²⁷Al in the p1/2–s1/2–d5/2 shell model with a surface delta force, spin 3/2

²⁷Al is modelled as seven protons and eight neutrons outside an inert ¹²C core, in the finite basis of the orbits 0p1/2, 1s1/2 and 0d5/2 at ε = 0, 3.1 and 3.9 MeV. They interact only through the surface delta force −4πA δ(Ω₁₂), with all radial integrals set to 1 and A = 1 MeV for pairs of isospin 0 and 0.8 MeV for isospin 1. Bound E, the lowest of the 132 levels with spin I = 3/2 and either parity.

Bounds are rounded outwards (lower ones down, upper ones up). Gaps come from the printed numbers, and each set of other percentages is rounded to sum to 100%, counting any unlisted rest.

Diagonal elements of the interaction V, in MeV:
p1/2–p1/2, J = 0, 1: −0.80, −1.00
p1/2–s1/2, J = 0, 1: −2.00, −1.33 (T = 0) and 0, −0.53 (T = 1)
p1/2–d5/2, J = 2, 3: −2.00, −1.14 (T = 0) and 0, −0.69 (T = 1)
s1/2–s1/2, J = 0, 1: −0.80, −1.00
s1/2–d5/2, J = 2, 3: −0.80, −2.00 (T = 0) and −0.96, 0 (T = 1)
d5/2–d5/2, J = 0…5: −2.40, −1.63, −0.55, −0.91, −0.23, −1.43
Between J = 0 pairs in p1/2, s1/2, d5/2, V ≈ [−0.80, −0.80, −1.39; −0.80, −0.80, −1.39; −1.39, −1.39, −2.40].

Average over all determinants of protons (p1/2)² (s1/2)² (d5/2)³, neutrons (p1/2)² (s1/2)² (d5/2)⁴. Pair counts times means of the unrounded V, isospin 0 then 1, are 3·(−1.000) + 3·(−0.800) for p1/2–p1/2, 4·(−1.500) + 12·(−0.400) for p1/2–s1/2, 7·(−1.500) + 21·(−0.400) for p1/2–d5/2, 3·(−1.000) + 3·(−0.800) for s1/2–s1/2, 7·(−1.500) + 21·(−0.400) for s1/2–d5/2 and 7·(−1.286) + 14·(−0.480) for d5/2–d5/2. With Σε = 39.7, this centroid, taken without regard to spin, is −35.42.

H is the sum over 105 pairs of V + (ε₁ + ε₂)/14, whose lowest eigenvalues, with their (J, T), are at least −3.590 (0⁺, 1), −2.527 (1⁺, 0), −2.375 (3⁺, 0), −1.779 (0⁻, 0) and −1.722 (2⁻, 0). So E ≥ 105·(−3.590) ≥ −376.95. By Sasaki's bound one pair state holds at most (15 − 1)/2 = 7 pairs, so filling the multiplets gives E ≥ 21·(−3.590) + 21·(−2.527) + 49·(−2.375) + 7·(−1.779) + 7·(−1.722) ≥ −269.34.

Minimizing ⟨H⟩ over two-body density matrices that obey necessary conditions gives a lower bound. Coupled to good angular momentum, the matrix has 30 entries, with ⟨I²⟩ = 15/4 (which fixes the spin only on average) and ⟨T²⟩ ≥ 3/4. D, Q and G require ⟨O†O⟩ ≥ 0 for O = aa, a†a† and a†a, and T1 and T2 require ⟨O†O + OO†⟩ ≥ 0 for a†a†a† and a†a†a, in blocks labelled by the rank, parity and isospin of O. Where a row's optimum clearly violates a block not yet imposed, one is named.
conditions | blocks, largest size | E ≥ | gap | violated eigenvalue | time
D | 16, 3 | −271.81 | 2866% | G(1⁺, 0): −14 | 20 ms
DQ | 32, 3 | −56.39 | 163% | G(1⁺, 0): −0.60 | 30 ms
DG | 36, 3 | −50.91 | 94% | Q(3⁺, 0): −0.19 | 30 ms
DQG | 52, 3 | −47.94 | 57% | T2(3/2⁺, 1/2): −0.17 | 50 ms
+T1 | 75, 8 | −47.94 | 57% | T2(3/2⁺, 1/2): −0.17 | 70 ms
+T2 | 102, 24 | −45.37 | 25% | – | 0.1 s
From above, diagonalization in the better parity sector (335 states, 80 ms) gives −43.39. So −45.37 ≤ E ≤ −43.39 MeV, with the lower bound from the +T2 row, whose own certificate isn't printed. Gaps to that upper bound are shares of 7.97 MeV, the trial state's gain below the centroid.

In the trial state, the DQG certificate's squares make up its gap of 4.55 MeV (G 75%, Q 25%). Of its 20 G blocks, these matter most. Listed, from unrounded values, are the lowest eigenvalue at the DQ optimum, the MeV lost if the block is dropped, its squares' value in the trial state, and the main transitions in its leading square.
block | eigenvalue | loss | value | transitions
(3⁺, 0) | −0.42 | 0.66 | 1.33 | 39% d5/2→s1/2, 37% s1/2→d5/2, 24% d5/2→d5/2
(1⁺, 0) | −0.60 | 0.33 | 0.36 | 82% d5/2→d5/2, 16% s1/2→s1/2
(3⁺, 1) | −0.01 | 0.22 | 1.20 | 53% d5/2→d5/2, 24% d5/2→s1/2, 23% s1/2→d5/2
(3⁻, 0) | −0.29 | 0.13 | 0.19 | 91% d5/2→p1/2, 9% p1/2→d5/2
(2⁻, 0) | −0.29 | 0.053 | 0.15 | 94% d5/2→p1/2, 6% p1/2→d5/2
(1⁻, 0) | −0.41 | 0.035 | 0.06 | 92% s1/2→p1/2, 8% p1/2→s1/2
(1⁺, 1) | −0.24 | 0.013 | 0.14 | 52% p1/2→p1/2, 24% s1/2→s1/2, 24% d5/2→d5/2

The orbits' occupations (uncertified), and the number of pairs in the fullest J = 0 isotriplet:
optimum | p1/2 | s1/2 | d5/2 | pairs
DQ | 3.60 | 2.92 | 8.49 | 7.46
DQG | 3.90 | 2.80 | 8.30 | 3.38
+T1 | 3.90 | 2.80 | 8.30 | 3.38
+T2 | 3.89 | 3.01 | 8.10 | 3.24
diagonalization | 3.96 | 2.91 | 8.13 | 2.97

The lowest level of each of these spins, with the same H, has these two lower bounds and upper bound:
I | DQG | +T2 | E ≤
1/2 | −48.04 | −45.67 | −41.95
3/2 | −47.94 | −45.37 | −43.39
5/2 | −47.61 | −44.84 | −43.14
7/2 | −46.99 | −44.07 | −41.86
9/2 | −45.97 | −43.05 | −40.94
11/2 | −44.61 | −41.77 | −39.14
13/2 | −42.90 | −40.13 | −38.40
These figures can't order I = 1/2, 5/2 or 7/2 against I = 3/2. Above the I = 3/2 level, I = 9/2 lies at 0.34 to 4.43, I = 11/2 lies at 1.62 to 6.23 and I = 13/2 lies at 3.26 to 6.97 MeV.